A one-dimensional atom A₂BC with contact forces

The real line holds two bosons A of mass 2 and charge −1, one particle B of mass 1 and charge −1 and a fixed centre C of charge 4. H = Σpᵢ²/2mᵢ + Σgᵢⱼδ(xᵢ − xⱼ) over six pairs (ħ = 1), with the charges' products g(AA) = 1, g(AB) = 1, g(AC) = −4 and g(BC) = −4. Is A₂BC stable, and where is the bottom E of its spectrum?

Decimal bounds, including those on the margin of stability, are rounded outwards (lower ones down, upper ones up). Percentages come from the printed bounds.

A pair of reduced mass μ has the cusp exp(−κ|x|), with κ = −μg: κ(AA) = −1 × 1 = −1, κ(AB) = −1 × 2/3 = −2/3, κ(AC) = 4 × 2 = 8 and κ(BC) = 4 × 1 = 4. So AC is bound at −½ × 8 × 4 = −16 and BC is bound at −½ × 4 × 4 = −8.

Share each particle's kinetic energy equally among its attractive pairs (one for A, one for B), which then have reduced masses μ(AC) = 2 and μ(BC) = 1. Dropping the AA and AB repulsion leaves E ≥ −Σμg²/2 = −40.

Barta: E is at least the least Hψ/ψ of any positive ψ. The product ψ of the six cusps cancels every δ, and decays in each gap at the rate a = Σκ of the pairs spanning it. With vᵢ = −∂ᵢ ln ψ/mᵢ, the six orderings up to reflection have
ordering | a | v | Hψ/ψ = −Σ½mv² | probability, rounded to sum to 1
AABC | 19/3, 44/3, 20 | −19/6, −25/6, −16/3, 0 | −361/36 − 625/36 − 128/9 = −749/18 | 0.0352
AACB | 19/3, 44/3, 8/3 | −19/6, −25/6, 0, 8/3 | −361/36 − 625/36 − 32/9 = −557/18 | 0.2639
ABAC | 19/3, 31/3, 20 | −19/6, −4, −29/6, 0 | −361/36 − 8 − 841/36 = −745/18 | 0.0500
ABCA | 19/3, 31/3, 19/3 | −19/6, −4, 0, 19/6 | −361/36 − 8 − 361/36 = −505/18 | 0.1577
ACAB | 19/3, 31/3, 8/3 | −19/6, 0, 23/6, 8/3 | −361/36 − 529/36 − 32/9 = −509/18 | 0.3746
BAAC | 8/3, 31/3, 20 | −8/3, −23/6, −29/6, 0 | −32/9 − 529/36 − 841/36 = −749/18 | 0.1186
The least value, in AABC and BAAC, proves E ≥ −749/18 ≥ −41.6112. The probabilities go as 1/Πa, and averaging with their unrounded values gives E ≤ −31.6521.

The v need not be a gradient. Squaring ∂ᵢ + mᵢvᵢ proves E ≥ −max Σ½mv² whenever the separation speeds of two neighbours, before and after their exchange, add up to at least −2g: −2 for AA, −2 for AB, 8 for AC and 8 for BC. The centre C keeps v = 0. The optimum rounds to this, with v reversed and negated in mirror images.
ordering | v | Σ½mv²
AABC | −2.62, −3.62, −4.91, 0 | 32.02285
AACB | −3.15, −4.15, 0, 3.09 | 31.91905
ABAC | −2.67, −3.58, −4.29, 0 | 31.9412
ABCA | −3.19, −4, 0, 3.71 | 31.9402
ACAB | −3.69, 0, 3.85, 2.66 | 31.9764
BAAC | −2.22, −3.31, −4.31, 0 | 31.9964
In ACAB, for instance, AC has 3.69 + 4.31 = 8 with CAAB, CA has 3.85 + 4.15 = 8 with AACB and AB has −1.19 − 0.81 = −2 with ACBA. Hence E ≥ −32.02285.

For an upper bound, let the rate in a gap depend freely on the two groups that it separates: a = 6.7 for A–ABC, 2.8 for B–A₂C, 19.2 for C–A₂B, 14.7 for A₂–BC and 10.4 for AB–AC.
ordering | probability | v | Σ½mv² | contacts Σga
AABC | 0.0379 | −3.35, −4, −4.5, 0 | 37.35 | 6.7 + 14.7 − 76.8 = −55.4
AACB | 0.2598 | −3.35, −4, 0, 2.8 | 31.14 | 6.7 − 58.8 − 11.2 = −63.3
ABAC | 0.0535 | −3.35, −3.7, −4.4, 0 | 37.43 | 6.7 + 10.4 − 76.8 = −59.7
ABCA | 0.1535 | −3.35, −3.7, 0, 3.35 | 29.29 | 6.7 − 41.6 − 26.8 = −61.7
ACAB | 0.3672 | −3.35, 0, 3.8, 2.8 | 29.58 | −26.8 − 41.6 + 2.8 = −65.6
BAAC | 0.1281 | −2.8, −3.8, −4.4, 0 | 37.72 | 2.8 + 10.4 − 76.8 = −63.6
The unrounded entries give E ≤ −31.7455, and sums of 3, 8 and 24 such functions, with identical particles told apart and then symmetrized, give −31.7717, −31.8091 and −31.8290 (1.1 s).

Against E ≤ −31.8290, relative gaps are 26% for shared kinetic energy, 31% for Barta and 0.41% for the unrounded v, whose bound is −31.9597 (10 ms). Dropping the AA repulsion lowers that to −35.455. Dropping the AB repulsion lowers that to −36.368. Uncertified, the optimum's multipliers (and the trial state) give probability 0.351 (0.363) to ACAB, 0.249 (0.254) to AACB and 0.146 (0.150) to ABCA, the trial state's three likeliest orderings, while ⟨δ⟩ is 3.11 (3.25) for AA, 1.81 (1.89) for AB, 7.31 (7.32) for AC and 3.05 (3.04) for BC.

The same bound on the fragments gives thresholds of at least −28.3756 for B + A₂C, at least −21.5927 for A + ABC, −16 for AB + AC, −8 for A₂ + BC and 0 for C + A₂B. So A₂BC is stable, by at least 3.4534, or about 11% of |E|.